Envelope bounds from Coulomb and oscillator tangents

(a) A particle in three dimensions has H = −∇² + V with V = ln(r + 1)/2 − 1/(2√(r² + 1)) (ħ²/2m = 1). E(n, ℓ) is the level with n radial nodes and angular momentum ℓ. Enclose E(1, 0), E(1, 2) and E(1, 5).
(b) As in (a), with V = ln(r + 2)/2 − 1/(2√(r² + 4)).
(c) As in (a), with V = ln(r + 4)/2 − 1/(2√(r² + 16)).

Bounds are rounded outwards (lower ones down, upper ones up). Percentage gaps come from the rounded numbers as printed.

(a) Here V′ = 1/(2(r + 1)) + r/(2(r² + 1)^(3/2)), and
  (r²V′)′ = 3r²/(2(r² + 1)^(5/2)) + r(r + 2)/(2(r + 1)²) ≥ 0
  (V′/r)′ = −3r/(2(r² + 1)^(5/2)) − (2r + 1)/(2r²(r + 1)²) ≤ 0
So V is convex in −1/r and concave in r². It lies above each tangent A − Z/r, with levels A − Z²/(2n + 2ℓ + 2)², and below each tangent B + ω²r², with levels B + ω(4n + 2ℓ + 3).

E(1, 0). The best Coulomb contact solves r³V′ = 8, near r = 3.94. At r = 4, Z = r²V′ = 8/5 + 32√17/289 and A = V + rV′ = 2/5 − √17/578 + (1/2) ln 5, so E ≥ 2/5 − √17/578 + (1/2) ln 5 − (2/5 + 8√17/289)² > 0.933. For the oscillator r³V′ = 49/2 near 6.95. At r = 7, ω² = V′/(2r) = 1/224 + √2/2000 and B = V − rV′/2 = −7/32 − 149√2/2000 + (1/2) ln 8, so E ≤ −7/32 − 149√2/2000 + (1/2) ln 8 + 7√(1/224 + √2/2000) < 1.219.

E(1, 2). The best Coulomb contact solves r³V′ = 32, near r = 7.96. At r = 8, Z = r²V′ = 32/9 + 256√65/4225 and A = V + rV′ = 4/9 − √65/8450 + (1/2) ln 9, so E ≥ 4/9 − √65/8450 + (1/2) ln 9 − (4/9 + 32√65/4225)² > 1.286. For the oscillator r³V′ = 121/2 near 11.0. At r = 11, ω² = V′/(2r) = 1/528 + √122/59536 and B = V − rV′/2 = −11/48 − 365√122/59536 + (1/2) ln 12, so E ≤ −11/48 − 365√122/59536 + (1/2) ln 12 + 11√(1/528 + √122/59536) < 1.448.

E(1, 5). The best Coulomb contact solves r³V′ = 98, near r = 14.0. At r = 14, Z = r²V′ = 98/15 + 1372√197/38809 and A = V + rV′ = 7/15 − √197/77618 + (1/2) ln 15, so E ≥ 7/15 − √197/77618 + (1/2) ln 15 − (7/15 + 98√197/38809)² > 1.568. For the oscillator r³V′ = 289/2 near 17.0. At r = 17, ω² = V′/(2r) = 1/1224 + √290/336400 and B = V − rV′/2 = −17/72 − 869√290/336400 + (1/2) ln 18, so E ≤ −17/72 − 869√290/336400 + (1/2) ln 18 + 17√(1/1224 + √290/336400) < 1.666.

The bounds, and their gap as a share of the state's kinetic energy, are
level | lower | upper | numerical (uncertified) | kinetic energy (uncertified) | gap
E(1, 0) | 0.933 | 1.219 | 1.0925 | 0.250 | 114%
E(1, 2) | 1.286 | 1.448 | 1.3636 | 0.253 | 64%
E(1, 5) | 1.568 | 1.666 | 1.6125 | 0.251 | 39%

(b) Here V′ = 1/(2(r + 2)) + r/(2(r² + 4)^(3/2)), and
  (r²V′)′ = 6r²/(r² + 4)^(5/2) + r(r + 4)/(2(r + 2)²) ≥ 0
  (V′/r)′ = −3r/(2(r² + 4)^(5/2)) − (r + 1)/(r²(r + 2)²) ≤ 0
So V is convex in −1/r and concave in r².

E(1, 0). The best Coulomb contact solves r³V′ = 8, near r = 4.32. At r = 4, Z = r²V′ = 4/3 + 4√5/25 and A = V + rV′ = 1/3 − √5/100 + (1/2) ln 6, so E ≥ 1/3 − √5/100 + (1/2) ln 6 − (1/3 + √5/25)² > 1.028. For the oscillator r³V′ = 49/2 near 7.34. At r = 7, ω² = V′/(2r) = 1/252 + √53/11236 and B = V − rV′/2 = −7/36 − 155√53/11236 + (1/2) ln 9, so E ≤ −7/36 − 155√53/11236 + (1/2) ln 9 + 7√(1/252 + √53/11236) < 1.280.

E(1, 2). The best Coulomb contact solves r³V′ = 32, near r = 8.35. At r = 8, Z = r²V′ = 16/5 + 32√17/289 and A = V + rV′ = 2/5 − √17/1156 + (1/2) ln 10, so E ≥ 2/5 − √17/1156 + (1/2) ln 10 − (2/5 + 4√17/289)² > 1.338. For the oscillator r³V′ = 121/2 near 11.4. At r = 11, ω² = V′/(2r) = 1/572 + √5/12500 and B = V − rV′/2 = −11/52 − 371√5/12500 + (1/2) ln 13, so E ≤ −11/52 − 371√5/12500 + (1/2) ln 13 + 11√(1/572 + √5/12500) < 1.488.

E(1, 5). The best Coulomb contact solves r³V′ = 98, near r = 14.4. At r = 14, Z = r²V′ = 49/8 + 343√2/1000 and A = V + rV′ = 7/16 − √2/2000 + (1/2) ln 16, so E ≥ 7/16 − √2/2000 + (1/2) ln 16 − (7/16 + 49√2/2000)² > 1.600. For the oscillator r³V′ = 289/2 near 17.4. At r = 17, ω² = V′/(2r) = 1/1292 + √293/343396 and B = V − rV′/2 = −17/76 − 875√293/343396 + (1/2) ln 19, so E ≤ −17/76 − 875√293/343396 + (1/2) ln 19 + 17√(1/1292 + √293/343396) < 1.693.

The bounds, and their gap as a share of the state's kinetic energy, are
level | lower | upper | numerical (uncertified) | kinetic energy (uncertified) | gap
E(1, 0) | 1.028 | 1.280 | 1.1826 | 0.214 | 118%
E(1, 2) | 1.338 | 1.488 | 1.4151 | 0.230 | 65%
E(1, 5) | 1.600 | 1.693 | 1.6440 | 0.237 | 39%

(c) Here V′ = 1/(2(r + 4)) + r/(2(r² + 16)^(3/2)), and
  (r²V′)′ = 24r²/(r² + 16)^(5/2) + r(r + 8)/(2(r + 4)²) ≥ 0
  (V′/r)′ = −3r/(2(r² + 16)^(5/2)) − (r + 2)/(r²(r + 4)²) ≤ 0
So V is convex in −1/r and concave in r².

E(1, 0). The best Coulomb contact solves r³V′ = 8, near r = 4.97. At r = 5, Z = r²V′ = 25/18 + 125√41/3362 and A = V + rV′ = 5/18 − 8√41/1681 + (1/2) ln 9, so E ≥ 5/18 − 8√41/1681 + (1/2) ln 9 − (25/72 + 125√41/13448)² > 1.180. For the oscillator r³V′ = 49/2 near 8.04. At r = 8, ω² = V′/(2r) = 1/384 + √5/6400 and B = V − rV′/2 = −1/6 − 7√5/200 + (1/2) ln 12, so E ≤ −1/6 − 7√5/200 + (1/2) ln 12 + 7√(1/384 + √5/6400) < 1.378.

E(1, 2). The best Coulomb contact solves r³V′ = 32, near r = 9.07. At r = 9, Z = r²V′ = 81/26 + 729√97/18818 and A = V + rV′ = 9/26 − 8√97/9409 + (1/2) ln 13, so E ≥ 9/26 − 8√97/9409 + (1/2) ln 13 − (81/208 + 729√97/150544)² > 1.429. For the oscillator r³V′ = 121/2 near 12.1. At r = 12, ω² = V′/(2r) = 1/768 + √10/25600 and B = V − rV′/2 = −3/16 − 29√10/1600 + (1/2) ln 16, so E ≤ −3/16 − 29√10/1600 + (1/2) ln 16 + 11√(1/768 + √10/25600) < 1.557.

E(1, 5). The best Coulomb contact solves r³V′ = 98, near r = 15.2. At r = 15, Z = r²V′ = 225/38 + 3375√241/116162 and A = V + rV′ = 15/38 − 8√241/58081 + (1/2) ln 19, so E ≥ 15/38 − 8√241/58081 + (1/2) ln 19 − (225/532 + 3375√241/1626268)² > 1.657. For the oscillator r³V′ = 289/2 near 18.2. At r = 18, ω² = V′/(2r) = 1/1584 + √85/231200 and B = V − rV′/2 = −9/44 − 251√85/57800 + (1/2) ln 22, so E ≤ −9/44 − 251√85/57800 + (1/2) ln 22 + 17√(1/1584 + √85/231200) < 1.742.

The bounds, and their gap as a share of the state's kinetic energy, are
level | lower | upper | numerical (uncertified) | kinetic energy (uncertified) | gap
E(1, 0) | 1.180 | 1.378 | 1.3117 | 0.174 | 114%
E(1, 2) | 1.429 | 1.557 | 1.5005 | 0.197 | 65%
E(1, 5) | 1.657 | 1.742 | 1.6998 | 0.214 | 40%